A particle in a wavy disc with the harmonics 3, 4 and 6

A hard wall follows (0.6ρ cos t, ρ sin t), with ρ = 1 + 0.1 cos 3t − 0.05 cos 4t + 0.05 cos 6t. Bound the lowest eigenvalue λ of the continuum −∇² inside.

Bounds, including those on the sums u and v, are rounded outwards (lower ones down, upper ones up). Percentages come from the printed bounds.

The area is 0.6045π, so Faber–Krahn gives λ ≥ 9.566. In polar coordinates, these two sums solve −∇²ψ = k²ψ exactly, for k = 3.29 and 3.42:

u = J₀(3.29r) + 0.16 J₁(3.29r) cos θ − 0.76 J₂(3.29r) cos 2θ + 0.43 J₃(3.29r) cos 3θ + 0.35 J₄(3.29r) cos 4θ + 0.06 J₅(3.29r) cos 5θ + 8.1 J₆(3.29r) cos 6θ
v = J₀(3.42r) + 0.17 J₁(3.42r) cos θ − 0.65 J₂(3.42r) cos 2θ + 0.32 J₃(3.42r) cos 3θ + 0.04 J₄(3.42r) cos 4θ + J₅(3.42r) cos 5θ + 6 J₆(3.42r) cos 6θ

Along the part of the wall that symmetry doesn't repeat, with each term rounded to three decimals and left out if that gives zero:

t | r, θ | u on the wall | v on the wall
0° | 0.660, 0.0° | 0.126 + 0.090 − 0.296 + 0.068 + 0.016 + 0.001 + 0.016 = 0.021 | 0.079 + 0.093 − 0.264 + 0.055 + 0.002 + 0.012 + 0.014 = −0.009
15° | 0.664, 24.1° | 0.119 + 0.082 − 0.199 + 0.021 − 0.002 − 0.013 = 0.008 | 0.072 + 0.085 − 0.177 + 0.017 − 0.006 − 0.012 = −0.021
30° | 0.703, 43.9° | 0.048 + 0.062 − 0.012 − 0.052 − 0.020 − 0.001 − 0.003 = 0.022 | 0.064 − 0.011 − 0.042 − 0.003 − 0.013 − 0.002 = −0.007
45° | 0.808, 59.0° | −0.123 + 0.037 + 0.166 − 0.106 − 0.018 + 0.001 + 0.048 = 0.005 | −0.169 + 0.037 + 0.145 − 0.085 − 0.002 + 0.013 + 0.044 = −0.017
60° | 0.894, 70.9° | −0.239 + 0.019 + 0.289 − 0.108 + 0.010 + 0.002 + 0.035 = 0.008 | −0.278 + 0.018 + 0.248 − 0.086 + 0.001 + 0.046 + 0.031 = −0.020
75° | 0.885, 80.9° | −0.228 + 0.009 + 0.349 − 0.058 + 0.034 + 0.002 − 0.045 = 0.063 | −0.269 + 0.009 + 0.300 − 0.046 + 0.004 + 0.032 − 0.041 = −0.011
90° | 0.900, 90.0° | −0.247 + 0.369 + 0.044 − 0.086 = 0.080 | −0.285 + 0.316 + 0.006 − 0.078 = −0.041
105° | 1.023, 99.1° | −0.358 − 0.005 + 0.341 + 0.073 + 0.052 − 0.003 − 0.097 = 0.003 | −0.380 − 0.004 + 0.283 + 0.057 + 0.007 − 0.057 − 0.088 = −0.182
120° | 1.077, 109.1° | −0.386 − 0.006 + 0.271 + 0.142 + 0.017 − 0.005 + 0.091 = 0.124 | −0.398 − 0.003 + 0.220 + 0.110 + 0.002 − 0.097 + 0.082 = −0.084
135° | 0.924, 121.0° | −0.273 − 0.027 + 0.174 + 0.136 − 0.027 − 0.001 + 0.099 = 0.081 | −0.310 − 0.024 + 0.148 + 0.108 − 0.003 − 0.023 + 0.090 = −0.014
150° | 0.703, 136.1° | 0.048 − 0.062 − 0.012 + 0.052 − 0.020 + 0.001 − 0.003 = 0.004 | −0.064 − 0.011 + 0.042 − 0.003 + 0.013 − 0.002 = −0.025
165° | 0.574, 155.9° | 0.289 − 0.085 − 0.166 − 0.015 − 0.001 − 0.006 = 0.016 | 0.245 − 0.090 − 0.149 − 0.012 + 0.003 − 0.005 = −0.008
180° | 0.540, 180.0° | 0.354 − 0.093 − 0.228 − 0.041 + 0.008 + 0.005 = 0.005 | 0.313 − 0.099 − 0.206 − 0.034 + 0.001 − 0.005 + 0.005 = −0.025

A fine grid with a bound on the second derivative proves u ≥ 0.0027 and v ≤ −0.0056 on the whole wall. As v(0) = 1, a nodal domain of v lies inside, so λ ≤ 3.42² = 11.6964. If u were negative somewhere inside, that nodal domain would have the level 3.29², and so by Faber–Krahn an area of at least 0.5342π. For r ≤ 0.3, |Jₘ(x)| ≤ (x/2)ᵐ/m! gives u ≥ J₀(0.987) − 0.182 > 0. The remaining area 0.5145π is too small. So u is positive, and by Barta λ ≥ 3.29² = 10.8241. Linear programs for the coefficients, which must leave a margin for the gaps in the grid, give:

highest order | lower | upper | gap/upper | time
0 | 4.9 | 19.9 | 75% | 0.2 s
1 | 5.7 | 16.0 | 64% | 0.5 s
2 | 9.1 | 12.5 | 27% | 0.4 s
4 | 10.4 | 11.9 | 13% | 0.5 s
7 | 10.94 | 11.56 | 5.4% | 0.8 s
11 | 11.13 | 11.39 | 2.3% | 1.1 s
17 | 11.19 | 11.33 | 1.2% | 1.5 s

The best lower bound, 11.19, beats Faber–Krahn by 17%.